Raising a lower bound with T1 and T2 operators, a few at a time: one Si–H σ bond and one Si–Si σ bond of trisilane with its Si2–H8 bond stretched to 2.00 Å

Trisilane (H₈Si₃, SMILES [SiH3][SiH2][SiH3], with its heavy atoms numbered from the left), with its Si2–H8 bond stretched from 1.47 to 2.00 Å. Bond lengths in Å: Si1–Si2 2.31. We keep 4 electrons in 4 localized RHF/6-31G orbitals, and freeze the other 46. Filled in the mean field: 1 = σ(Si1–Si2), 2 = σ(Si2–H8). Empty: 3 = σ*(Si1–Si2), 4 = σ*(Si2–H8).

Let a_p and b_p remove an up and a down electron from orbital p, and E_pq = a_p†a_q + b_p†b_q. Then H = Σ h_pq E_pq + ½ Σ (pq|rs) (E_pq E_rs − δ_qr E_ps) is defined by these rounded integrals, with h_pq = h_qp and (pq|rs) = (qp|rs) = (rs|pq). Any others are set to zero. That can drop small repulsion integrals, apart from their mean field, which we add to h. With that and the rounding, this H is only a model of the active space. Energies are in millihartree.
h11 = −1495, h22 = −1362, h33 = −900, h44 = −1055, h12 = −68, h13 = 92, h14 = −43, h23 = 28, h24 = −27, h34 = 51
(11|11) = 468, (11|22) = 243, (11|33) = 379, (11|44) = 274, (22|22) = 457, (22|33) = 233, (22|44) = 427, (33|33) = 344, (33|44) = 258, (44|44) = 434
(12|12) = 10, (13|13) = 78, (14|14) = 17, (23|23) = 11, (24|24) = 126, (34|34) = 14
(11|12) = 2, (11|13) = −6, (11|14) = −2, (11|23) = −22, (11|24) = 56, (11|34) = −7, (22|12) = 17, (22|13) = −46, (22|14) = 25, (22|23) = 6, (22|24) = −73, (22|34) = −15, (33|12) = 2, (33|23) = −14, (33|24) = 49, (33|34) = −3, (44|12) = 13, (44|13) = −56, (44|14) = 17, (44|23) = 5, (44|24) = −54, (44|34) = −9
(12|13) = −10, (12|14) = 12, (12|23) = −6, (12|24) = 5, (12|34) = −9, (13|14) = −5, (13|23) = −4, (13|24) = −18, (14|23) = −7, (14|24) = −3, (14|34) = −14, (23|24) = −9, (23|34) = 10, (24|34) = 6

E₀ is the lowest energy of this finite-basis H for N↑ = 2 up and N↓ = 2 down electrons. Write u_p = a_p†a_p and d_p = b_p†b_p for the occupations. ⟨H⟩ is linear in the moments, the expectation values of normal-ordered products, which make up the reduced density matrices (RDMs). As H is real, we can take the state to be real, so that a product and its adjoint have the same moment. We also average every state over exchanging up and down, so that ⟨d1⟩ = ⟨u1⟩ and so on. Minimizing ⟨H⟩ over all values of the moments that meet a chosen set of necessary conditions is a semidefinite program, and gives a lower bound (the variational 2-RDM method, or bootstrap).

The N-representability conditions that we impose are:
- Sum rules: ⟨(N↑ − 2)X⟩ = ⟨(N↓ − 2)X⟩ = 0, where X is 1, a_p†a_q or b_p†b_q.
- The square O†O has ⟨O†O⟩ ≥ 0 for every real combination O of the operators in a chosen basis, so that their moment matrix ⟨A†B⟩ is positive semidefinite. It has a block for each way of changing N↑ and N↓, up to exchanging them: a†a (with b†b and 1), a†b, aa, ba, a†a†, a†b†, a and a†. Complete blocks give the P (pair), Q (hole pair) and G (particle–hole) conditions.

For a cubic operator O, the three-body terms cancel in the anticommutator {O†, O} = O†O + OO†, which we take as its square. So ⟨{O†, O}⟩ ≥ 0 is one more condition on the same moments (Erdahl). Cubic operators in the basis get blocks of their own, with entries ⟨{A†, B}⟩. The blocks are a†aa (with b†ba) and b†aa, which if complete give the T2 condition, and aaa and baa, which give T1. As in the T2′ condition, block a†aa can also take linear operators L′ and L″, through ⟨(O + L′)†(O + L′) + (O + L″)(O + L″)†⟩ ≥ 0.

This H is small enough to diagonalize, so we do that first. To make a trial state, we take the main kets of the exact lowest state, and optimize and round their amplitudes. This trial state, which we don't normalize, gives an upper bound. In its kets, pq creates the singlet pair a_p†b_q† + a_q†b_p†, and pp creates a_p†b_p†.
ψ = 1000|11 22⟩ − 176|11 44⟩ − 76|22 33⟩ + 16|11 34⟩ + 14|33 44⟩ − 12|12 34⟩ − 11|22 44⟩ − 10|12 44⟩ − 8|11 33⟩ + 7|11 24⟩ − 7|12 33⟩ + 6|22 34⟩ + 5|13 24⟩ − 2|13 44⟩ + 2|14 33⟩ − 2|23 44⟩
Its energy is U ≈ −3866.729, and its correlation energy, counted from its first ket, is 30. The orbitals hold 1.99, 1.94, 0.01 and 0.06 electrons. By the gap we mean U minus the lower bound, and by a gain or loss a rise or fall of the lower bound. We also use E₀ to judge our progress and decide when to stop.

We start with every linear and quadratic operator in the basis. The bound is then −3867.347.

At each step we look for single operators or small groups that would rule out the current minimizer, and shortlist them, mainly by cheap estimates that use ψ. We try each candidate by solving again, and keep the one that raises the bound most per operator. Those that we show or work through are picked afterwards: the winner, and a sample that favours large gains and violations. Choices are made before rounding, and ties or very near ties are broken arbitrarily. Gains, losses and computed bounds follow from the rounded gaps, so a very small gain or loss shows as zero. Moments, matrix entries, weights and other diagnostics are each rounded from unrounded values, so they can disagree in the last digits, or show as zero when small. Numbers are computed in floating point unless they are called proved. Proved bounds are rounded outwards, and the windows between them come from the printed numbers, as do percentages. By the minimizer we mean the optimal moments, taken near their analytic centre if they aren't unique.

If a square averages to −v at the minimizer, forcing it up to zero should raise the bound by about kv²/2, where k is its stiffness. A new operator often gains more than that, since it allows other squares too. One extra solve gives the stiffness of every square: 1/k = gᵀ(∇²Φ)⁻¹g, where g is the gradient of that average with respect to the independent moments, and Φ = −μ Σ log det is the interior-point solver's barrier, summed over the blocks and scalar inequalities, at the central path's point with μ = gap/200.

Step 1. The gap is 0.618. We try 22 candidates, and show 8.
(a) The minimizer has ⟨u1u3⟩ = 0.00021 (0.00050 in ψ) and ⟨a1†b2†b3a4⟩ = 0.0150 (0.0117 in ψ; coefficient −28 in ⟨H⟩, counting every term with this moment). For A = b1†a3a1 and B = b4†a2a1,
⟨{A†, A}⟩ = ⟨u1⟩ + ⟨u1u3⟩ − ⟨u1d1⟩ − ⟨u1d3⟩ = 0.00003
⟨{A†, B}⟩ = −⟨a1†b2†b3a4⟩ = −0.0150, ⟨{B†, B}⟩ = ⟨u4⟩ + ⟨u1u2⟩ − ⟨u1d4⟩ − ⟨u2d4⟩ = 0.96
So O = A + 0.02B has ⟨{O†, O}⟩ = −0.00019, against 0.00034 in ψ.
Adding b1†a3a1 and b4†a2a1 would give the enlarged matrix the lowest eigenvalue −0.00020, whose eigenvector's square has stiffness 1300000, which suggests a gain of 0.026. They gain 0.025, though neither helps alone.
(b) The minimizer has ⟨a1†b1†b2a2⟩ = 0.0048 (0.0026 in ψ; coefficient 20 in ⟨H⟩) and ⟨a1†b4†b3a2⟩ = 0.0037 (0.0027 in ψ; coefficient −36 in ⟨H⟩). For A = b1a4a2, B = b1a3a1 and C = b2a3a2,
⟨{A†, A}⟩ = 1 − ⟨u1⟩ − ⟨u2⟩ − ⟨u4⟩ + ⟨u1d2⟩ + ⟨u1d4⟩ + ⟨u2u4⟩ = 0.0000
⟨{A†, B}⟩ = ⟨a1†a3†a4a2⟩ = 0.0000, ⟨{B†, B}⟩ = 1 − 2⟨u1⟩ − ⟨u3⟩ + ⟨u1u3⟩ + ⟨u1d1⟩ + ⟨u1d3⟩ = 0.0004
⟨{A†, C}⟩ = ⟨a1†b4†b3a2⟩ = 0.0037, ⟨{B†, C}⟩ = ⟨a1†b1†b2a2⟩ = 0.0048, ⟨{C†, C}⟩ = 1 − 2⟨u2⟩ − ⟨u3⟩ + ⟨u2u3⟩ + ⟨u2d2⟩ + ⟨u2d3⟩ = 0.035
So O = A + 0.9B − 0.2C has ⟨{O†, O}⟩ = −0.0015, against 0.00023 in ψ.
Adding b1a3a1, b2a3a2 and b1a4a2 would give eigenvalue −0.00082 and stiffness 690000, so we expect 0.23. They gain 0.274, though none of them helps alone.
(c) The minimizer has ⟨a1†b1†b2a2⟩ = 0.0048 (0.0026 in ψ; coefficient 20 in ⟨H⟩) and ⟨a1†b4†b3a2⟩ = 0.0037 (0.0027 in ψ; coefficient −36 in ⟨H⟩). For A = b2†a3a1, B = b2†a4a2 and C = b1†a3a2,
⟨{A†, A}⟩ = ⟨u2⟩ + ⟨u1u3⟩ − ⟨u1d2⟩ − ⟨u2d3⟩ = 0.0003
⟨{A†, B}⟩ = ⟨a1†a3†a4a2⟩ = 0.0000, ⟨{B†, B}⟩ = ⟨u2⟩ + ⟨u2u4⟩ − ⟨u2d2⟩ − ⟨u2d4⟩ = 0.0001
⟨{A†, C}⟩ = −⟨a1†b1†b2a2⟩ = −0.0048, ⟨{B†, C}⟩ = −⟨a1†b4†b3a2⟩ = −0.0037, ⟨{C†, C}⟩ = ⟨u1⟩ − ⟨u1d2⟩ − ⟨u1d3⟩ + ⟨u2u3⟩ = 0.036
So O = A + 0.9B + 0.2C has ⟨{O†, O}⟩ = −0.0014, against 0.00025 in ψ.
Adding b1†a3a2, b2†a3a1 and b2†a4a2 would give eigenvalue −0.00082 and stiffness 700000, so we expect 0.24. They gain 0.275, though none of them helps alone.
Gains from other candidates: b1†a3a1, b1†a4a2 and b2†a4a1 → 0.274; b1†a3a1 and b2†a4a1 → 0.050; b1†a4a1, b1†a3a2 and b2†a3a1 → 0.171; b1a3a1 and b2a3a2 → 0.029; b2a3a1, b1a4a1 and b2a4a2 → 0.275.
We keep b1†a3a2, b2†a3a1 and b2†a4a2.

The dual solution is a certificate: it writes ⟨H⟩ as the bound plus nonnegative terms, such as weighted squares. A term's slack is its value in ψ, so the slacks add up to the gap and show where the bound, or ψ, falls short. In a tight certificate, an operator's square can therefore have a large weight only if the operator nearly annihilates ψ. A certificate's split into squares isn't unique, so squares that we quote in different places can come from different splits.

Step 2. The gap is 0.343. We try 26 candidates, and show 7.
Slack in each block or other part of the certificate, leaving out any that rounds to zero: a†a 0.186, a†b 0.037, aa 0.011, ba 0.014, a†a† 0.011, a†b† 0.026, b†aa 0.058.
The minimizer has ⟨u3⟩ = 0.00693 (0.00664 in ψ) and ⟨u2d3⟩ = 0.00556 (0.00581 in ψ). For A = b3a2a1,
⟨{A†, A}⟩ = 1 − ⟨u1⟩ − ⟨u2⟩ − ⟨u3⟩ + ⟨u1u2⟩ + ⟨u1d3⟩ + ⟨u2d3⟩ = −0.000046
So O = A has ⟨{O†, O}⟩ = −0.000046, against 0.000056 in ψ.
Adding b3a2a1 would give eigenvalue −0.000046 and stiffness 450000, so we expect less than 0.001. It gains 0.001.
Other candidates:
add | lowest eigenvector of the enlarged matrix | eigenvalue −v | eigenvector's square in ψ | k | kv²/2 | gain
b1†a4a1 | 0.8 b1†a4a1 − 0.6 b2†a3a1 − 0.2 b2†a4a2 − 0.2 b1†a3a2 | −0.00044 | 0.00016 | 190000 | 0.018 | 0.022
b3†a2a1 | 0.7 b2†a3a1 + 0.7 b2†a4a2 + 0.1 b1†a3a2 − 0.013 b3†a2a1 | −0.00014 | 0.00010 | 1400000 | 0.014 | 0.028
b3†a4a3 | 0.8 b3†a4a3 − 0.5 b2†a4a2 − 0.4 b2†a3a1 − 0.06 b1†a3a2 | −0.00023 | 0.000035 | 300000 | 0.008 | 0.009
b4†a4a1 | 0.7 b2†a3a1 + 0.6 b2†a4a2 + 0.4 b4†a4a1 + 0.1 b1†a3a2 | −0.000090 | 0.00022 | 430000 | 0.002 | 0.006
b4†a4a3 | 0.7 b2†a3a1 + 0.5 b2†a4a2 + 0.5 b4†a4a3 + 0.1 b1†a3a2 | −0.000045 | 0.000092 | 800000 | 0.001 | 0.004
b3a2a1, b1a3a2 | 0.9 b3a2a1 + 0.4 b1a3a2 | −0.00013 | 0.000031 | 620000 | 0.005 | 0.006
We keep b3†a2a1, which takes two electrons from σ(Si1–Si2) and σ(Si2–H8) and puts one into σ*(Si1–Si2).

Step 3. The gap is 0.315. We try 25 candidates, and show 11.
(a) The minimizer has ⟨u1u4⟩ = 0.0301 (0.0305 in ψ) and ⟨a1†b1†b2a2⟩ = 0.0035 (0.0026 in ψ; coefficient 20 in ⟨H⟩). For A = b1†a4a1, B = b2†a3a1 and C = b1†a3a2,
⟨{A†, A}⟩ = ⟨u1⟩ + ⟨u1u4⟩ − ⟨u1d1⟩ − ⟨u1d4⟩ = 0.00029
⟨{A†, B}⟩ = −⟨a1†b3†b4a2⟩ = 0, ⟨{B†, B}⟩ = ⟨u2⟩ + ⟨u1u3⟩ − ⟨u1d2⟩ − ⟨u2d3⟩ = 0.0005
⟨{A†, C}⟩ = ⟨a1†a4†a3a2⟩ = 0.0044, ⟨{B†, C}⟩ = −⟨a1†b1†b2a2⟩ = −0.0035, ⟨{C†, C}⟩ = ⟨u1⟩ − ⟨u1d2⟩ − ⟨u1d3⟩ + ⟨u2u3⟩ = 0.035
So O = A − 0.6B − 0.2C has ⟨{O†, O}⟩ = −0.00073, against 0.00022 in ψ.
Adding b1†a4a1 would give eigenvalue −0.00065 and stiffness 150000, so we expect 0.032. It gains 0.038.
(b) The minimizer has ⟨u3⟩ = 0.0070 (0.0066 in ψ) and ⟨u4⟩ = 0.03139 (0.03110 in ψ). For A = b1a4a3,
⟨{A†, A}⟩ = 1 − ⟨u1⟩ − ⟨u3⟩ − ⟨u4⟩ + ⟨u1d3⟩ + ⟨u1d4⟩ + ⟨u3u4⟩ = −0.000041
So O = A has ⟨{O†, O}⟩ = −0.000041, against 0.000056 in ψ.
Adding b1a4a3 would give eigenvalue −0.000041 and stiffness 560000, so we expect less than 0.001. It gains 0.001.
(c) The minimizer has ⟨u1u4⟩ = 0.0301 (0.0305 in ψ) and ⟨u4⟩ = 0.03139 (0.03110 in ψ). For A = b2a4a1, B = b1a3a1 and C = b2a3a2,
⟨{A†, A}⟩ = 1 − ⟨u1⟩ − ⟨u2⟩ − ⟨u4⟩ + ⟨u1u4⟩ + ⟨u1d2⟩ + ⟨u2d4⟩ = 0.00040
⟨{A†, B}⟩ = ⟨a1†b3†b4a2⟩ = 0, ⟨{B†, B}⟩ = 1 − 2⟨u1⟩ − ⟨u3⟩ + ⟨u1u3⟩ + ⟨u1d1⟩ + ⟨u1d3⟩ = 0.0005
⟨{A†, C}⟩ = ⟨a1†a4†a3a2⟩ = 0.0044, ⟨{B†, C}⟩ = ⟨a1†b1†b2a2⟩ = 0.0035, ⟨{C†, C}⟩ = 1 − 2⟨u2⟩ − ⟨u3⟩ + ⟨u2u3⟩ + ⟨u2d2⟩ + ⟨u2d3⟩ = 0.035
So O = A + 0.7B − 0.2C has ⟨{O†, O}⟩ = −0.00070, against 0.00024 in ψ.
Adding b1a3a1, b2a4a1 and b2a3a2 would give eigenvalue −0.00044 and stiffness 170000, so we expect 0.016. They gain 0.017, though none of them helps alone.
Gains from other candidates: b1†a3a1 → 0.003; b2†a2a1 → 0.002; b2†a4a1 → 0.025; b3†a3a2 → 0.005; b3†a4a3 → 0.005; b4†a3a1 → 0.012; b4†a4a2 → 0.016; b4†a4a3 → 0.003.
We keep b1†a4a1, which takes two electrons from σ(Si1–Si2) and σ*(Si2–H8) and puts one into σ(Si1–Si2).

Step 4. The gap is 0.277. We try 24 candidates, and show 10.
Terms with most slack, taking at most one from each block: the square of a2†a4 + b2†b4 − 0.96 u2 + 1.9 + … with weight 124 has 0.09; the square of b2†a3a1 + 0.83 b2†a4a2 − 0.23 b1†a4a1 + 0.18 b1†a3a2 + … with weight 309 has 0.028; the square of a1†b1† + 0.59 a2†b4† + 0.59 a4†b2† − 0.56 a1†b3† + … with weight 46 has 0.020.
(a) The minimizer has ⟨u3d4⟩ = 0.0014 (0.0009 in ψ) and ⟨u3d3⟩ = 0.00619 (0.00591 in ψ). For A = b3†a4a3, B = b2†a3a1 and C = b2†a4a2,
⟨{A†, A}⟩ = ⟨u3⟩ + ⟨u3u4⟩ − ⟨u3d3⟩ − ⟨u3d4⟩ = 0.00004
⟨{A†, B}⟩ = ⟨a1†b3†b2a4⟩ = 0.00026, ⟨{B†, B}⟩ = ⟨u2⟩ + ⟨u1u3⟩ − ⟨u1d2⟩ − ⟨u2d3⟩ = 0.0004
⟨{A†, C}⟩ = −⟨a2†b3†b2a3⟩ = 0.00031, ⟨{B†, C}⟩ = ⟨a1†a3†a4a2⟩ = 0.00011, ⟨{C†, C}⟩ = ⟨u2⟩ + ⟨u2u4⟩ − ⟨u2d2⟩ − ⟨u2d4⟩ = 0.0006
So O = A − 0.4B − 0.4C has ⟨{O†, O}⟩ = −0.00022, against 0.000048 in ψ.
Adding b3†a4a3 would give eigenvalue −0.00022 and stiffness 370000, so we expect 0.009. It gains 0.018.
(b) The minimizer has ⟨u3⟩ = 0.0070 (0.0066 in ψ) and ⟨u4⟩ = 0.03136 (0.03110 in ψ). For A = b1a4a3 and B = b4a4a2,
⟨{A†, A}⟩ = 1 − ⟨u1⟩ − ⟨u3⟩ − ⟨u4⟩ + ⟨u1d3⟩ + ⟨u1d4⟩ + ⟨u3u4⟩ = −0.00003
⟨{A†, B}⟩ = ⟨a1†b3†b2a4⟩ = 0.00026, ⟨{B†, B}⟩ = 1 − ⟨u2⟩ − 2⟨u4⟩ + ⟨u2u4⟩ + ⟨u2d4⟩ + ⟨u4d4⟩ = 0.0003
So O = A − 0.5B has ⟨{O†, O}⟩ = −0.00022, against 0.000050 in ψ.
Adding b4a4a2 and b1a4a3 would give eigenvalue −0.00017 and stiffness 1100000, so we expect 0.016. They gain 0.013, and separately they gain 0.000 and 0.001.
(c) For A = b2†a3a1, B = b1†a3a2 and C = b2†a4a1,
⟨{A†, A}⟩ = ⟨u2⟩ + ⟨u1u3⟩ − ⟨u1d2⟩ − ⟨u2d3⟩ = 0.000415
⟨{A†, B}⟩ = −⟨a1†b1†b2a2⟩ = −0.00295, ⟨{B†, B}⟩ = ⟨u1⟩ − ⟨u1d2⟩ − ⟨u1d3⟩ + ⟨u2u3⟩ = 0.0353
⟨{A†, C}⟩ = ⟨u1a3†a4⟩ − ⟨d2a3†a4⟩ = −0.00291, ⟨{B†, C}⟩ = 0, ⟨{C†, C}⟩ = ⟨u2⟩ + ⟨u1u4⟩ − ⟨u1d2⟩ − ⟨u2d4⟩ = 0.035
So O = A + 0.1B + 0.08C has ⟨{O†, O}⟩ = −0.000064, against 0.00015 in ψ.
Adding b2†a4a1 would give eigenvalue −0.00012 and stiffness 1800000, so we expect 0.013. It gains 0.021.
Gains from other candidates: b1†a2a1 → 0.004; b1†a4a2 → 0.019; b2†a2a1 → 0.004; b2†a3a2 and b4†a4a2 → 0.029; b3†a3a2 → 0.004; b4†a2a1 → 0.017; b4†a4a3 → 0.008.
We keep b2†a4a1, which takes two electrons from σ(Si1–Si2) and σ*(Si2–H8) and puts one into σ(Si2–H8). The new certificate has b2†a4a1 in the square of b2†a3a1 + 0.8 b2†a4a2 − 0.21 b1†a4a1 + 0.03 b2†a4a1 + …, with weight 324, and its cross terms with b2†a4a1 supply 16 of the coefficient 64 of ⟨u4a1†a2⟩ in ⟨H⟩.

Step 5. The gap is 0.256. We try 24 candidates, and show 11.
Slack by part: a†a 0.142, a†b 0.030, aa 0.010, ba 0.020, a†a† 0.010, a†b† 0.028, b†aa 0.016.
(a) For A = b1†a2a1, B = b2†a4a2 and C = b3†a2a1,
⟨{A†, A}⟩ = ⟨u1⟩ + ⟨u1u2⟩ − ⟨u1d1⟩ − ⟨u1d2⟩ = 0.000011
⟨{A†, B}⟩ = ⟨a1†b2†b1a4⟩ = −0.000158, ⟨{B†, B}⟩ = ⟨u2⟩ + ⟨u2u4⟩ − ⟨u2d2⟩ − ⟨u2d4⟩ = 0.00058
⟨{A†, C}⟩ = ⟨a1†a3⟩ − ⟨d1a1†a3⟩ − ⟨d2a1†a3⟩ = −0.0010, ⟨{B†, C}⟩ = ⟨a1†b2†b3a4⟩ = 0.016, ⟨{C†, C}⟩ = ⟨u3⟩ + ⟨u1u2⟩ − ⟨u1d3⟩ − ⟨u2d3⟩ = 0.96
So O = A + 0.4B − 0.006C has ⟨{O†, O}⟩ = −0.000053, against 0.000074 in ψ.
Adding b1†a2a1 would give eigenvalue −0.000094 and stiffness 530000, so we expect 0.002. It gains 0.004.
(b) For A = b2†a3a1, B = b1†a4a1, C = b2†a4a1 and D = b4†a2a1,
⟨{A†, A}⟩ = ⟨u2⟩ + ⟨u1u3⟩ − ⟨u1d2⟩ − ⟨u2d3⟩ = 0.00042
⟨{A†, B}⟩ = −⟨a1†b3†b4a2⟩ = −0.000189, ⟨{B†, B}⟩ = ⟨u1⟩ + ⟨u1u4⟩ − ⟨u1d1⟩ − ⟨u1d4⟩ = 0.00073
⟨{A†, C}⟩ = ⟨u1a3†a4⟩ − ⟨d2a3†a4⟩ = −0.00242, ⟨{B†, C}⟩ = ⟨a1†a2⟩ − ⟨d1a1†a2⟩ − ⟨d4a1†a2⟩ = −0.00112, ⟨{C†, C}⟩ = ⟨u2⟩ + ⟨u1u4⟩ − ⟨u1d2⟩ − ⟨u2d4⟩ = 0.0351
⟨{A†, D}⟩ = −⟨a2†b2†b4a3⟩ = −0.0155, ⟨{B†, D}⟩ = −⟨a1†b2†b4a4⟩ = −0.0106, ⟨{C†, D}⟩ = −⟨a2†b2†b4a4⟩ = 0.1709, ⟨{D†, D}⟩ = ⟨u4⟩ + ⟨u1u2⟩ − ⟨u1d4⟩ − ⟨u2d4⟩ = 0.963
So O = A + 0.7B − 0.17C + 0.05D has ⟨{O†, O}⟩ = −0.00017, against 0.000019 in ψ.
Adding b4†a2a1 would give eigenvalue −0.00030 and stiffness 390000, so we expect 0.018. It gains 0.023.
Gains from other candidates: b1†a3a1 → 0.011; b1†a4a2 → 0.008; b2†a2a1 → 0.004; b2†a3a2 → 0.011; b3†a4a1 → 0.002; b3†a4a3 → 0.021; b4†a4a1 → 0.002; b4†a4a3 → 0.004; b4a2a1, b1a4a2 and b3a4a2 → 0.012.
We keep b4†a2a1, which takes two electrons from σ(Si1–Si2) and σ(Si2–H8) and puts one into σ*(Si2–H8).

Step 6. The gap is 0.233. We try 23 candidates, and show 10.
(a) The minimizer has ⟨d2a2†a3⟩ = −0.0013 (0.0000 in ψ; coefficient 24 in ⟨H⟩). For A = b2†a2a1, B = b2†a3a1 and C = b1†a3a2,
⟨{A†, A}⟩ = ⟨u2⟩ + ⟨u1u2⟩ − ⟨u1d2⟩ − ⟨u2d2⟩ = 0.00003
⟨{A†, B}⟩ = ⟨u1a2†a3⟩ − ⟨d2a2†a3⟩ = 0.00024, ⟨{B†, B}⟩ = ⟨u2⟩ + ⟨u1u3⟩ − ⟨u1d2⟩ − ⟨u2d3⟩ = 0.00051
⟨{A†, C}⟩ = ⟨a1†b1†b3a2⟩ = 0.0005, ⟨{B†, C}⟩ = −⟨a1†b1†b2a2⟩ = −0.0030, ⟨{C†, C}⟩ = ⟨u1⟩ − ⟨u1d2⟩ − ⟨u1d3⟩ + ⟨u2u3⟩ = 0.035
So O = A − 0.7B − 0.1C has ⟨{O†, O}⟩ = −0.00023, against 0.00015 in ψ.
Adding b2†a2a1 would give eigenvalue −0.00022 and stiffness 220000, so we expect 0.005. It gains 0.010.
(b) The minimizer has ⟨a2†a4⟩ = 0.0060 (0.0055 in ψ; coefficient −108 in ⟨H⟩) and ⟨u3d4⟩ = 0.0015 (0.0009 in ψ). For A = b2†a3a1, B = b4†a3a1, C = b1†a3a2 and D = b4†a2a1,
⟨{A†, A}⟩ = ⟨u2⟩ + ⟨u1u3⟩ − ⟨u1d2⟩ − ⟨u2d3⟩ = 0.000506
⟨{A†, B}⟩ = ⟨a2†a4⟩ − ⟨d1a2†a4⟩ − ⟨d3a2†a4⟩ = 0.000226, ⟨{B†, B}⟩ = ⟨u4⟩ + ⟨u1u3⟩ − ⟨u1d4⟩ − ⟨u3d4⟩ = 0.00035
⟨{A†, C}⟩ = −⟨a1†b1†b2a2⟩ = −0.00300, ⟨{B†, C}⟩ = −⟨a1†b1†b4a2⟩ = −0.00010, ⟨{C†, C}⟩ = ⟨u1⟩ − ⟨u1d2⟩ − ⟨u1d3⟩ + ⟨u2u3⟩ = 0.0350
⟨{A†, D}⟩ = −⟨a2†b2†b4a3⟩ = −0.0153, ⟨{B†, D}⟩ = ⟨u1a2†a3⟩ − ⟨d4a2†a3⟩ = −0.0012, ⟨{C†, D}⟩ = ⟨a1†b1†b4a3⟩ = 0.005, ⟨{D†, D}⟩ = ⟨u4⟩ + ⟨u1u2⟩ − ⟨u1d4⟩ − ⟨u2d4⟩ = 0.96
So O = A − 0.5B + 0.1C + 0.015D has ⟨{O†, O}⟩ = −0.000083, against 0.00013 in ψ.
Adding b4†a3a1 would give eigenvalue −0.000090 and stiffness 2500000, so we expect 0.010. It gains 0.022.
Gains from other candidates: b1†a3a1 → 0.002; b3†a3a1 → 0.003; b3†a4a3 → 0.019; b4†a4a1 → 0.007; b4†a4a1 and b4†a4a3 → 0.024; b4†a4a2 → 0.020; b4†a4a3 → 0.005; b4a4a2 and b1a4a3 → 0.007.
We keep b4†a3a1, which takes two electrons from σ(Si1–Si2) and σ*(Si1–Si2) and puts one into σ*(Si2–H8). Since b4†a3a1 takes an electron from the nearly empty σ*(Si1–Si2), and its adjoint puts an electron into the nearly full σ(Si1–Si2), both nearly annihilate ψ, and its square averages to only 0.0003 there. The new certificate has b4†a3a1 in the square of b2†a3a1 + 0.4 b2†a4a2 − 0.24 b4†a3a1 + 0.11 b1†a3a2 + …, with weight 491, and its cross terms with b4†a3a1 supply 25 of the coefficient 48 of ⟨a1†b1†b4a2⟩ in ⟨H⟩.

Step 7. The gap is 0.211. We try 23 candidates, and show 11.
(a) The minimizer has ⟨u2d3⟩ = 0.0053 (0.0058 in ψ) and ⟨u4⟩ = 0.03142 (0.03110 in ψ). For A = b2a4a3 and B = b3a3a1,
⟨{A†, A}⟩ = 1 − ⟨u2⟩ − ⟨u3⟩ − ⟨u4⟩ + ⟨u2d3⟩ + ⟨u2d4⟩ + ⟨u3u4⟩ = 0.00002
⟨{A†, B}⟩ = −⟨a1†b3†b2a4⟩ = −0.00024, ⟨{B†, B}⟩ = 1 − ⟨u1⟩ − 2⟨u3⟩ + ⟨u1u3⟩ + ⟨u1d3⟩ + ⟨u3d3⟩ = 0.00034
So O = A + 0.5B has ⟨{O†, O}⟩ = −0.00014, against 0.000093 in ψ.
Adding b3a3a1 and b2a4a3 would give eigenvalue −0.00011 and stiffness 850000, so we expect 0.005. They gain 0.006, though neither helps alone.
(b) The minimizer has ⟨u3d4⟩ = 0.0016 (0.0009 in ψ). For A = b3†a4a3 and B = b2†a4a2,
⟨{A†, A}⟩ = ⟨u3⟩ + ⟨u3u4⟩ − ⟨u3d3⟩ − ⟨u3d4⟩ = 0.00002
⟨{A†, B}⟩ = −⟨a2†b3†b2a3⟩ = 0.00028, ⟨{B†, B}⟩ = ⟨u2⟩ + ⟨u2u4⟩ − ⟨u2d2⟩ − ⟨u2d4⟩ = 0.00050
So O = A − 0.5B has ⟨{O†, O}⟩ = −0.00014, against 0.000050 in ψ.
Adding b3†a4a3 would give eigenvalue −0.00018 and stiffness 490000, so we expect 0.008. It gains 0.017.
(c) The minimizer has ⟨u3d4⟩ = 0.0016 (0.0009 in ψ). For A = b1†a2a1 and B = b4†a3a1,
⟨{A†, A}⟩ = ⟨u1⟩ + ⟨u1u2⟩ − ⟨u1d1⟩ − ⟨u1d2⟩ = 0.00006
⟨{A†, B}⟩ = −⟨a1†b3†b2a4⟩ = −0.00024, ⟨{B†, B}⟩ = ⟨u4⟩ + ⟨u1u3⟩ − ⟨u1d4⟩ − ⟨u3d4⟩ = 0.00030
So O = A + 0.6B has ⟨{O†, O}⟩ = −0.00012, against 0.000068 in ψ.
Adding b1†a2a1 would give eigenvalue −0.00017 and stiffness 980000, so we expect 0.014. It gains 0.018.
Gains from other candidates: b1†a4a2 → 0.010; b2†a2a1 → 0.012; b2†a3a2 → 0.008; b3†a4a1 → 0.015; b3†a3a2 → 0.008; b3†a4a2 → 0.002; b4†a3a2 → 0.009; b4†a4a3 → 0.003.
We keep b1†a2a1, which takes two electrons from σ(Si1–Si2) and σ(Si2–H8) and puts one into σ(Si1–Si2). The new certificate has b1†a2a1 in the square of b1†a2a1 + 0.46 b4†a3a1 − 0.24 b2†a3a1 − 0.03 b1†a3a2 − 0.002 b3†a2a1 + …, with weight 163, and its cross terms with b1†a2a1 supply −8.5 of the coefficient −24 of ⟨d1a1†a3⟩ in ⟨H⟩.

Step 8. The gap is 0.193. We try 24 candidates, and show 8.
Terms with most slack: the square of a2†a4 + b2†b4 − 0.68 u2 + 1.34 + … with weight 129 has 0.054; the square of a1†b3 − 0.4 a3†b3 − 0.36 a1†b1 + 0.36 a4†b4 + … with weight 59 has 0.018.
add | eigenvector | −v | in ψ | k | kv²/2 | gain
b1†a4a2 | 0.8 b1†a4a2 − 0.6 b1†a2a1 − 0.2 b4†a3a1 − 0.1 b2†a4a2 + … | −0.00022 | 0.000022 | 370000 | 0.009 | 0.016
b1†a4a3 | 0.7 b2†a3a1 − 0.6 b1†a4a1 − 0.4 b4†a3a1 − 0.006 b1†a4a3 + … | −0.000025 | 0.000040 | 12000000 | 0.004 | 0.008
b2†a4a3, b3†a3a2 | 0.6 b2†a4a2 − 0.5 b3†a3a2 − 0.4 b4†a3a1 − 0.4 b1†a4a1 + … | −0.00018 | 0.000042 | 840000 | 0.014 | 0.036
b2†a4a3, b3†a3a2, b4†a4a2 | 0.5 b4†a4a2 + 0.4 b2†a4a2 − 0.4 b3†a3a2 − 0.4 b4†a3a1 + … | −0.00036 | 0.00014 | 550000 | 0.036 | 0.057
b3†a4a1 | 0.8 b1†a4a1 − 0.4 b2†a3a1 + 0.4 b4†a3a1 + 0.06 b3†a4a1 + … | −0.000086 | 0.000041 | 3100000 | 0.011 | 0.020
b3†a4a1, b3†a3a2, b4†a4a2 | 0.5 b2†a4a2 − 0.5 b3†a3a2 + 0.5 b4†a4a2 + 0.3 b4†a3a1 + … | −0.00033 | 0.00025 | 390000 | 0.021 | 0.046
b4†a4a3 | 0.6 b4†a4a3 − 0.6 b1†a4a1 + 0.3 b2†a4a2 + 0.3 b2†a3a1 + … | −0.000055 | 0.000022 | 500000 | 0.001 | 0.001
b2a4a2, b2a4a3 | 0.9 b2a4a3 + 0.5 b2a4a2 | −0.00015 | 0.00011 | 310000 | 0.003 | 0.004
We keep b3†a4a1, which takes two electrons from σ(Si1–Si2) and σ*(Si2–H8) and puts one into σ*(Si1–Si2).

Step 9. The gap is 0.173. We try 23 candidates, and show 9.
(a) The minimizer has ⟨u4⟩ = 0.0315 (0.0311 in ψ) and ⟨u2d3⟩ = 0.0053 (0.0058 in ψ). For A = b2a4a3, B = b2a4a2 and C = b1a4a1,
⟨{A†, A}⟩ = 1 − ⟨u2⟩ − ⟨u3⟩ − ⟨u4⟩ + ⟨u2d3⟩ + ⟨u2d4⟩ + ⟨u3u4⟩ = 0.00002
⟨{A†, B}⟩ = −⟨a2†a3⟩ + ⟨d2a2†a3⟩ + ⟨u4a2†a3⟩ = −0.00035, ⟨{B†, B}⟩ = 1 − 2⟨u2⟩ − ⟨u4⟩ + ⟨u2u4⟩ + ⟨u2d2⟩ + ⟨u2d4⟩ = 0.0005
⟨{A†, C}⟩ = ⟨a1†b1†b3a2⟩ = 0.0006, ⟨{B†, C}⟩ = ⟨a1†b1†b2a2⟩ = 0.0027, ⟨{C†, C}⟩ = 1 − 2⟨u1⟩ − ⟨u4⟩ + ⟨u1u4⟩ + ⟨u1d1⟩ + ⟨u1d4⟩ = 0.035
So O = A + 0.7B − 0.1C has ⟨{O†, O}⟩ = −0.00037, against 0.00015 in ψ.
Adding b1a4a1, b2a4a2 and b2a4a3 would give eigenvalue −0.00028 and stiffness 220000, so we expect 0.009. They gain 0.009, though none of them helps alone.
(b) The minimizer has ⟨u2a1†a4⟩ = −0.0020 (0.0001 in ψ; coefficient 80 in ⟨H⟩). For A = b1†a2a1, B = b1†a4a2, C = b2†a4a1 and D = b3†a4a1,
⟨{A†, A}⟩ = ⟨u1⟩ + ⟨u1u2⟩ − ⟨u1d1⟩ − ⟨u1d2⟩ = 0.00008
⟨{A†, B}⟩ = ⟨d1a1†a4⟩ − ⟨u2a1†a4⟩ = 0.00019, ⟨{B†, B}⟩ = ⟨u1⟩ − ⟨u1d2⟩ − ⟨u1d4⟩ + ⟨u2u4⟩ = 0.00041
⟨{A†, C}⟩ = −⟨a1†b4†b2a2⟩ = 0.00048, ⟨{B†, C}⟩ = −⟨a1†b1†b2a2⟩ = −0.0027, ⟨{C†, C}⟩ = ⟨u2⟩ + ⟨u1u4⟩ − ⟨u1d2⟩ − ⟨u2d4⟩ = 0.035
⟨{A†, D}⟩ = −⟨a1†b4†b2a3⟩ = 0.0012, ⟨{B†, D}⟩ = −⟨a1†b1†b3a2⟩ = −0.0006, ⟨{C†, D}⟩ = ⟨a2†a3⟩ − ⟨d1a2†a3⟩ − ⟨d4a2†a3⟩ = 0.000, ⟨{D†, D}⟩ = ⟨u3⟩ + ⟨u1u4⟩ − ⟨u1d3⟩ − ⟨u3d4⟩ = 0.035
So O = A − 0.7B − 0.1C − 0.05D has ⟨{O†, O}⟩ = −0.00018, against 0.00018 in ψ.
Adding b1†a4a2 would give eigenvalue −0.00024 and stiffness 350000, so we expect 0.010. It gains 0.024.
Gains from other candidates: b2†a2a1 → 0.015; b2†a3a2 → 0.007; b2†a4a3, b3†a3a2 and b4†a4a2 → 0.039; b3†a3a2 and b4†a4a2 → 0.026; b3†a4a2 → 0.006; b3†a4a3 and b4†a4a2 → 0.021; b4†a3a2 → 0.010.
We keep b1†a4a2, which takes two electrons from σ(Si2–H8) and σ*(Si2–H8) and puts one into σ(Si1–Si2). Since b1†a4a2 puts an electron into the nearly full σ(Si1–Si2), and its adjoint puts an electron into the nearly full σ(Si2–H8), both nearly annihilate ψ, and its square averages to only 0.0005 there. The new certificate has b1†a4a2 in the square of b1†a4a2 − 0.72 b2†a3a1 + 0.21 b4†a3a1 − 0.13 b2†a4a2 + …, with weight 305, and its cross terms with b1†a4a2 supply −77 of the coefficient −272 of ⟨a1†a2⟩ in ⟨H⟩.

Step 10. The gap is 0.149. We try 23 candidates, and show 10.
(a) The minimizer has ⟨u1d4⟩ = 0.0300 (0.0304 in ψ) and ⟨u4⟩ = 0.03135 (0.03110 in ψ). For A = b4a2a1 and B = b4a4a1,
⟨{A†, A}⟩ = 1 − ⟨u1⟩ − ⟨u2⟩ − ⟨u4⟩ + ⟨u1u2⟩ + ⟨u1d4⟩ + ⟨u2d4⟩ = 0.000016
⟨{A†, B}⟩ = −⟨a2†a4⟩ + ⟨u1a2†a4⟩ + ⟨d4a2†a4⟩ = −0.00148, ⟨{B†, B}⟩ = 1 − ⟨u1⟩ − 2⟨u4⟩ + ⟨u1u4⟩ + ⟨u1d4⟩ + ⟨u4d4⟩ = 0.035
So O = A + 0.04B has ⟨{O†, O}⟩ = −0.000046, against 0.000061 in ψ.
Adding b4a2a1 and b4a4a1 would give eigenvalue −0.000047 and stiffness 3400000, so we expect 0.004. They gain 0.004, though neither helps alone.
(b) The minimizer has ⟨u1a2†a3⟩ = 0.0005 (0.0001 in ψ; coefficient −48 in ⟨H⟩). For A = b2†a2a1 and B = b2†a3a1,
⟨{A†, A}⟩ = ⟨u2⟩ + ⟨u1u2⟩ − ⟨u1d2⟩ − ⟨u2d2⟩ = 0.00003
⟨{A†, B}⟩ = ⟨u1a2†a3⟩ − ⟨d2a2†a3⟩ = 0.00025, ⟨{B†, B}⟩ = ⟨u2⟩ + ⟨u1u3⟩ − ⟨u1d2⟩ − ⟨u2d3⟩ = 0.00046
So O = A − 0.5B has ⟨{O†, O}⟩ = −0.00011, against 0.00014 in ψ.
Adding b2†a2a1 would give eigenvalue −0.00025 and stiffness 320000, so we expect 0.010. It gains 0.015.
(c) The minimizer has ⟨u1u4⟩ = 0.0301 (0.0305 in ψ). For A = b1†a3a1, B = b1†a4a1, C = b2†a4a1 and D = b3†a2a1,
⟨{A†, A}⟩ = ⟨u1⟩ + ⟨u1u3⟩ − ⟨u1d1⟩ − ⟨u1d3⟩ = 0.000422
⟨{A†, B}⟩ = ⟨u1a3†a4⟩ − ⟨d1a3†a4⟩ = −0.000050, ⟨{B†, B}⟩ = ⟨u1⟩ + ⟨u1u4⟩ − ⟨u1d1⟩ − ⟨u1d4⟩ = 0.00078
⟨{A†, C}⟩ = −⟨a1†b4†b3a2⟩ = −0.00288, ⟨{B†, C}⟩ = ⟨a1†a2⟩ − ⟨d1a1†a2⟩ − ⟨d4a1†a2⟩ = −0.00129, ⟨{C†, C}⟩ = ⟨u2⟩ + ⟨u1u4⟩ − ⟨u1d2⟩ − ⟨u2d4⟩ = 0.0348
⟨{A†, D}⟩ = −⟨a1†b2†b3a3⟩ = −0.0072, ⟨{B†, D}⟩ = −⟨a1†b2†b4a3⟩ = −0.0176, ⟨{C†, D}⟩ = −⟨a2†b2†b4a3⟩ = −0.015, ⟨{D†, D}⟩ = ⟨u3⟩ + ⟨u1u2⟩ − ⟨u1d3⟩ − ⟨u2d3⟩ = 0.96
So O = A + 0.6B + 0.1C + 0.02D has ⟨{O†, O}⟩ = −0.00013, against 0.000013 in ψ.
Adding b1†a3a1 would give eigenvalue −0.00019 and stiffness 400000, so we expect 0.007. It gains 0.024.
Gains from other candidates: b2†a3a2 → 0.022; b2†a4a3 → 0.010; b3†a3a2, b4†a3a2 and b4†a4a2 → 0.030; b4†a4a1 → 0.003; b4†a3a2 → 0.009; b4†a4a3 → 0.005; b4a2a1 and b1a4a2 → 0.004.
We keep b1†a3a1, which takes two electrons from σ(Si1–Si2) and σ*(Si1–Si2) and puts one into σ(Si1–Si2). The new certificate has b1†a3a1 in the square of b1†a3a1 − 0.26 b1†a4a2 + 0.15 b2†a4a1 − 0.12 b2†a3a1 + …, with weight 334, and its cross terms with b1†a3a1 supply −82 of the coefficient −272 of ⟨a1†a2⟩ in ⟨H⟩.

Step 11. The gap is 0.125. We try 22 candidates, and show 7.
Terms with most slack: the square of a2†a4 + b2†b4 − 0.4 u2 + 0.78 + … with weight 171 has 0.044; the square of a1†b3 − 0.45 a1†b1 + 0.28 a2†b4 + 0.23 a1†b4 + … with weight 143 has 0.015.
add | eigenvector | −v | in ψ | k | kv²/2 | gain
b2†a2a1 | 0.8 b2†a2a1 − 0.6 b2†a3a1 + 0.2 b1†a3a1 − 0.1 b1†a2a1 + … | −0.00023 | 0.000041 | 340000 | 0.009 | 0.017
b2†a4a3 | 0.7 b2†a3a1 − 0.6 b4†a3a1 − 0.3 b1†a2a1 + 0.008 b2†a4a3 + … | −0.000045 | 0.000030 | 8000000 | 0.008 | 0.010
b3†a4a2 | 0.5 b2†a4a2 − 0.5 b1†a4a2 − 0.4 b3†a4a2 − 0.3 b1†a4a1 + … | −0.000069 | 0.000052 | 1900000 | 0.005 | 0.015
b3†a4a3, b4†a3a2, b4†a4a2 | 0.6 b3†a4a3 − 0.6 b4†a4a2 − 0.4 b1†a2a1 − 0.3 b2†a4a2 + … | −0.00029 | 0.000036 | 670000 | 0.028 | 0.031
b4†a3a2 | 0.7 b2†a3a1 − 0.5 b4†a3a1 + 0.4 b2†a4a2 − 0.03 b4†a3a2 + … | −0.000033 | 0.000028 | 10000000 | 0.005 | 0.007
b4†a4a3 | 0.7 b4†a4a3 + 0.7 b1†a3a1 + 0.1 b1†a4a1 + 0.09 b1†a4a2 + … | −0.00021 | 0.000023 | 510000 | 0.011 | 0.007
b4a2a1, b1a4a2 | 0.9 b4a2a1 − 0.5 b1a4a2 | −0.00013 | 0.000079 | 610000 | 0.005 | 0.004
We keep b2†a2a1, which takes two electrons from σ(Si1–Si2) and σ(Si2–H8) and puts one into σ(Si2–H8).

Step 12. The gap is 0.108. We try 23 candidates, and show 8.
Slack by part: a†a 0.055, a†b 0.020, ba 0.006, a†b† 0.005, b†aa 0.022.
add | eigenvector | −v | in ψ | k | kv²/2 | gain
b2†a3a2 | 0.7 b2†a3a2 − 0.5 b2†a2a1 − 0.2 b1†a2a1 + 0.2 b2†a3a1 + … | −0.000088 | 0.000010 | 1100000 | 0.004 | 0.012
b3†a3a1 | 0.7 b2†a2a1 − 0.5 b3†a3a1 − 0.5 b2†a3a1 + 0.2 b1†a3a1 + … | −0.00020 | 0.000042 | 450000 | 0.009 | 0.017
b3†a4a3, b4†a3a2, b4†a4a2 | 0.6 b3†a4a3 − 0.5 b4†a4a2 − 0.5 b2†a4a2 − 0.4 b1†a2a1 + … | −0.00027 | 0.000028 | 800000 | 0.029 | 0.046
b3†a4a3, b4†a4a2 | 0.6 b3†a4a3 − 0.5 b2†a4a2 − 0.4 b4†a4a2 − 0.4 b1†a2a1 + … | −0.00023 | 0.000041 | 860000 | 0.023 | 0.026
b4†a3a2 | 0.8 b2†a2a1 − 0.5 b2†a3a1 + 0.3 b4†a3a1 + 0.05 b4†a3a2 + … | −0.000081 | 0.0000090 | 6300000 | 0.021 | 0.026
b4†a4a2 | 0.7 b1†a2a1 + 0.5 b4†a4a2 + 0.3 b4†a3a1 + 0.3 b2†a4a2 + … | −0.00015 | 0.000049 | 680000 | 0.008 | 0.012
b4†a4a3 | 0.7 b4†a4a3 + 0.7 b1†a3a1 − 0.2 b2†a2a1 + 0.06 b1†a4a1 + … | −0.00018 | 0.000021 | 410000 | 0.007 | 0.012
b2a2a1, b4a2a1, b1a4a2 | 0.9 b4a2a1 − 0.5 b1a4a2 − 0.007 b2a2a1 | −0.00014 | 0.000043 | 510000 | 0.005 | 0.003
We keep b4†a3a2, which takes two electrons from σ(Si2–H8) and σ*(Si1–Si2) and puts one into σ*(Si2–H8).

Step 13. The gap is 0.082. We try 22 candidates.
As a check, we then solve for each operator not yet in block b†aa, with these gains: b1†a4a3 → 0.004; b2†a3a2 → 0.005; b2†a4a3 → 0.007; b3†a3a1 → 0.014; b3†a3a2 → 0.006; b3†a4a2 → 0.011; b3†a4a3 → 0.008; b4†a4a1 → 0.005; b4†a4a2 → 0.012; b4†a4a3 → 0.006.
The best of these is also the best of our candidates. We keep b3†a3a1, which takes two electrons from σ(Si1–Si2) and σ*(Si1–Si2) and puts one into σ*(Si1–Si2).

Step 14. The gap is 0.068. We try 23 candidates, and show 7.
Terms with most slack: the square of a2†a4 + b2†b4 − 0.29 a1†a3 − 0.29 b1†b3 + … with weight 108 has 0.018; the square of a1†b3 − 0.84 a1†b1 − 0.64 a2†b2 + 0.54 a2†b4 + … with weight 48 has 0.010; the square of b2†a3a1 + 0.46 b2†a2a1 − 0.42 b1†a3a1 − 0.34 b4†a3a1 + … with weight 351 has 0.009.
add | eigenvector | −v | in ψ | k | kv²/2 | gain
b1†a4a3 | 0.6 b1†a3a1 − 0.5 b3†a3a1 − 0.4 b2†a3a1 + 0.01 b1†a4a3 + … | −0.000042 | 0.000019 | 9100000 | 0.008 | 0.011
b2†a4a3 | 0.5 b2†a3a1 + 0.5 b2†a2a1 − 0.5 b4†a3a1 + 0.019 b2†a4a3 + … | −0.000035 | 0.000020 | 10000000 | 0.006 | 0.009
b4†a4a2 | 0.7 b1†a2a1 + 0.6 b4†a4a2 + 0.3 b2†a4a2 + 0.2 b4†a3a1 + … | −0.00015 | 0.000042 | 490000 | 0.006 | 0.010
b4†a4a3 | 0.7 b4†a4a3 + 0.7 b1†a3a1 − 0.1 b2†a4a2 + 0.1 b4†a3a1 + … | −0.00018 | 0.000010 | 370000 | 0.006 | 0.005
b4a2a1, b1a3a1, b1a4a2 | 0.9 b4a2a1 − 0.5 b1a4a2 − 0.1 b1a3a1 | −0.000075 | 0.000075 | 420000 | 0.001 | 0.001
b4a2a1, b1a4a2 | 0.9 b4a2a1 − 0.5 b1a4a2 | −0.000064 | 0.000088 | 410000 | 0.001 | 0.001
b4a3a1, b4a4a1, b1a4a3 | 0.9 b1a4a3 − 0.5 b4a3a1 − 0.03 b4a4a1 | −0.00011 | 0.000051 | 440000 | 0.003 | 0.002
We keep b1†a4a3, which takes two electrons from σ*(Si1–Si2) and σ*(Si2–H8) and puts one into σ(Si1–Si2). To see why b4†a3a1 and b1†a4a3 go together, note that (b4†a3a1)†|22 44⟩ = (b1†a4a3)†|11 22⟩. These kets have amplitudes −11 and 1000 in ψ, so they cancel in the adjoint of b4†a3a1 + 0.011 b1†a4a3. Its square averages to 0.00021 in ψ, against 0.00033 for b4†a3a1 alone.

With 16 operators added, the bound is −3866.786 and the gap is 0.057. We stop here, because little is left to gain in this way.

To judge what completing one block would gain, we can add up kv²/2 over the negative eigenvectors that it would have at the last minimizer:
block | lowest eigenvalue | Σ kv²/2 | gain
a†aa | −0.00054 | 0.10 | 0.046
b†aa | −0.00028 | 0.021 | 0.028
aaa | 0 | 0 | 0.000
baa | −0.00028 | 0.021 | 0.028
Completing every cubic block would leave a gap of 0.011.

Call an orbital full if it holds over 1.5 electrons in ψ, empty if under 0.5, and otherwise half-full. This is what the bound loses when a whole class of operators is taken out of the basis, leaving aside the constant and any linear operators:
takes electrons from | puts them into | operators | loss
full, full | full | 2 | 0.062
empty, full | full | 7 | 0.468
empty, empty | full | 1 | 0.011
full, full | empty | 2 | 0.128
empty, full | empty | 4 | 0.109

The sum-of-squares certificate for the conditions that we chose, rounded to rational numbers and verified in exact arithmetic, proves E₀ ≥ −3866.787. These are some of its main squares:
weight | operator | slack
308 | a2†b2† + 0.17 a4†b4† + 0.17 a1†b2† + 0.17 a2†b1† + … | 0.005
115 | b4a4 + 0.17 b4a3 + 0.17 b3a4 + 0.17 b2a2 + … | 0.002
105 | b2†b4 + 0.95 a2†a4 − 0.21 b1†b3 + 0.18 + … | 0.016
535 | b1†a4a1 − 0.13 b2†a4a1 − 0.11 b1†a3a2 + 0.1 b1†a4a2 + … | 0.003
477 | b2†a3a1 − 0.41 b4†a3a1 + 0.37 b2†a4a2 − 0.23 b1†a3a1 + … | 0.002
328 | b1†a3a1 − 0.59 b1†a4a2 − 0.29 b3†a3a1 + 0.17 b2†a4a2 + … | 0.002
Note that b4a4|11 44⟩ = b2a2|11 22⟩. These kets have amplitudes −176 and 1000 in ψ, so they cancel in b4a4 + 0.18 b2a2. Its square averages to 0.00035 in ψ, against 0.030 for b4a4 alone.

With the trial state, we have proved −3866.787 ≤ E₀ ≤ −3866.728, a window of 0.059, or 0.20% of ψ's correlation energy. Our earlier diagonalization gave E₀ ≈ −3866.740, so the lower bound is off by 0.047 and the upper by 0.012.